The first gap of a non-separable two-dimensional optical lattice, without searching the zone

An atom in the infinite continuum has H = −(∂x² + 0.75∂y²) + V, of period 2π in each coordinate, with

V = −1.5 C₁ − 1.5 C₂ + 0.6 C₃ + 0.3 C₄
C₁ = cos x
C₂ = cos y
C₃ = cos x cos y
C₄ = cos 2x cos y

All quantities are dimensionless, and Eₙ(k) is the nth Bloch level. Bound Δ = min E₂(k) − max E₁(k).

Bounds are rounded outwards (lower ones down, upper ones up). Percentages and bounds on Δ come from the printed numbers.

First compare with separable potentials. For factors in [−1, 1], a product falls short of 1 by at most the sum of their shortfalls, and is at most the mean of their squares. Both bounds are exact at the origin:

−1 + cos x + cos y ≤ C₃ ≤ 1/2 + (1/4) cos 2x + (1/4) cos 2y
−1 + cos 2x + cos y ≤ C₄ ≤ 1/2 + (1/4) cos 4x + (1/4) cos 2y
V ≥ V₋ = −0.9 − 0.9 cos x + 0.3 cos 2x − 0.6 cos y
V ≤ V₊ = 0.45 − 1.5 cos x + 0.15 cos 2x + 0.075 cos 4x − 1.5 cos y + 0.225 cos 2y

Their bands are sums of one-dimensional bands, whose edges are periodic or antiperiodic levels. Leaving out the constants:

axis | V₋: band 1 starts above | V₋: band 2 starts above | V₊: band 1 ends below
x | −0.284 | 0.494 | −0.658
y | −0.197 | 0.415 | −0.731

So E₁ ≤ 0.45 − 0.658 − 0.731 = −0.939 and, exciting along y, E₂ ≥ −0.9 − 0.284 + 0.415 = −0.769. That proves Δ ≥ 0.17.

Next put walls at x, y = ±π. Every Bloch state is allowed by free (Neumann) walls, and every state within hard (Dirichlet) walls obeys any Bloch condition. So at all k, E₂ is at least the second free level N₂, and E₁ at most the first hard level D₁. The box's states separate by parity. Term by term V ≥ −(1.5×1 + 1.5×1 + 0.6×1 + 0.3×1) = −3.9, and subdividing the cell proves V ≥ v = −2.14.

The factor cosⁿ(x/2) vanishes on the walls, and has ⟨−∂x²⟩ = n²/(8n − 4) and ⟨cos hx⟩ = n!²/[(n − h)!(n + h)!]. The product with n = 2 and 2 has kinetic energy 1/3 + 1/4, and ⟨C₁⟩ = 2/3, ⟨C₂⟩ = 2/3, ⟨C₃⟩ = 4/9 and ⟨C₄⟩ = 1/9. So D₁ ≤ −1.116, which with the bound from V₋ gives Δ ≥ 0.347.

N₂ is the least of the second all-even free level and the other parities' lowest ones. To see how one is bounded, take the lowest that is odd only in x.

function | kinetic energy t | mean square
f₁ = sin(x/2) | 0.25 | 1/2
f₂ = sin(x/2) cos y | 1 | 1/4
f₃ = sin(3x/2) | 2.25 | 1/2
f₄ = sin(3x/2) cos y | 3 | 1/4
f₅ = sin(x/2) cos 2y | 3.25 | 1/4
f₆ = sin(3x/2) cos 2y | 5.25 | 1/4
f₇ = sin(5x/2) | 6.25 | 1/2
f₈ = sin(5x/2) cos y | 7 | 1/4
f₉ = sin(5x/2) cos 2y | 9.25 | 1/4

C₁f₁ = −(1/2) f₁ + (1/2) f₃
C₂f₁ = f₂
C₃f₁ = −(1/2) f₂ + (1/2) f₄
C₄f₁ = −(1/2) f₄ + (1/2) f₈
Vf₁ = 0.75 f₁ − 1.8 f₂ − 0.75 f₃ + 0.15 f₄ + 0.15 f₈
C₁f₂ = −(1/2) f₂ + (1/2) f₄
C₂f₂ = (1/2) f₁ + (1/2) f₅
C₃f₂ = −(1/4) f₁ + (1/4) f₃ − (1/4) f₅ + (1/4) f₆
C₄f₂ = −(1/4) f₃ − (1/4) f₆ + (1/4) f₇ + (1/4) f₉
Vf₂ = −0.9 f₁ + 0.75 f₂ + 0.075 f₃ − 0.75 f₄ − 0.9 f₅ + 0.075 f₆ + 0.075 f₇ + 0.075 f₉

Orthogonal to f₁ and f₂, H ≥ t + v ≥ 2.25 − 2.14 = 0.11. So E = −0.62 is a lower bound if the Schur complement of H − E on f₁ and f₂ is nonnegative. Each other function lowers that by at most the product of its couplings over t + v − E, which leaves 1/2 × [[a, b], [b, c]], with
a = 1.62 − 0.5625/0.73 − 0.01125/1.48 − 0.01125/5.48 ≥ 0.839
c = 1.185 − 0.005625/0.73 − 0.28125/1.48 − 0.405/1.73 − 0.0028125/3.73 − 0.005625/4.73 − 0.0028125/7.73 ≥ 0.75
|b| = |−0.9 + 0.05625/0.73 + 0.05625/1.48| ≤ 0.785
As a > 0 and ac ≥ b², this level is at least −0.62. That is above the −0.769 from V₋.

In large bases of sines and cosines, Ritz's method and a Schur complement, with V ≥ −2.14 on the omitted functions, give:

walls | first function | its energy | lowest level | second level
free | 1 | 0 | [−1.194, −1.193] | [0.311, 0.312]
free | sin(y/2) | 0.9375 | [−0.250, −0.249] | –
free | sin(x/2) | 1 | [−0.26835, −0.26834] | –
free | sin(x/2) sin(y/2) | 2.0875 | [1.038, 1.039] | –
hard | cos(x/2) cos(y/2) | −0.9125 | [−1.15048, −1.15047] | –

So N₂ ≥ −0.26835, from the sin(x/2) level, D₁ ≤ −1.15047, and Δ ≥ 0.88212. Conversely, E₂ ≤ −0.26834 at k = (1/2, 0) and E₁ ≥ −1.15048 at (1/2, 1/2), so Δ ≤ 0.88214. Reflected in the walls, a box's states are Bloch states, and here the walls lose nothing within the precision. Smaller bases, with at least one function for each level, fall short of that upper bound on Δ as follows.

kinetic energy up to | free functions | N₂ ≥ | D₁ ≤ | Δ ≥ | relative shortfall | time
1 | 7 | −1.71 | −0.91 | −0.80 | 191% | 62 ms
2.5 | 13 | −0.60 | −1.14 | 0.54 | 39% | 37 ms
5 | 24 | −0.2758 | −1.1494 | 0.8736 | 0.97% | 0.1 s
10 | 44 | −0.26837 | −1.15035 | 0.88198 | 0.018% | 0.1 s
20 | 82 | −0.26835 | −1.15047 | 0.88212 | 0.0023% | 58 ms

Moving one pair of walls to 0 and 2π gives N₂ ≥ −1.163 and D₁ ≤ −0.265 for x; N₂ ≥ −1.183 and D₁ ≤ −0.236 for y. Each of these fails to separate the bands.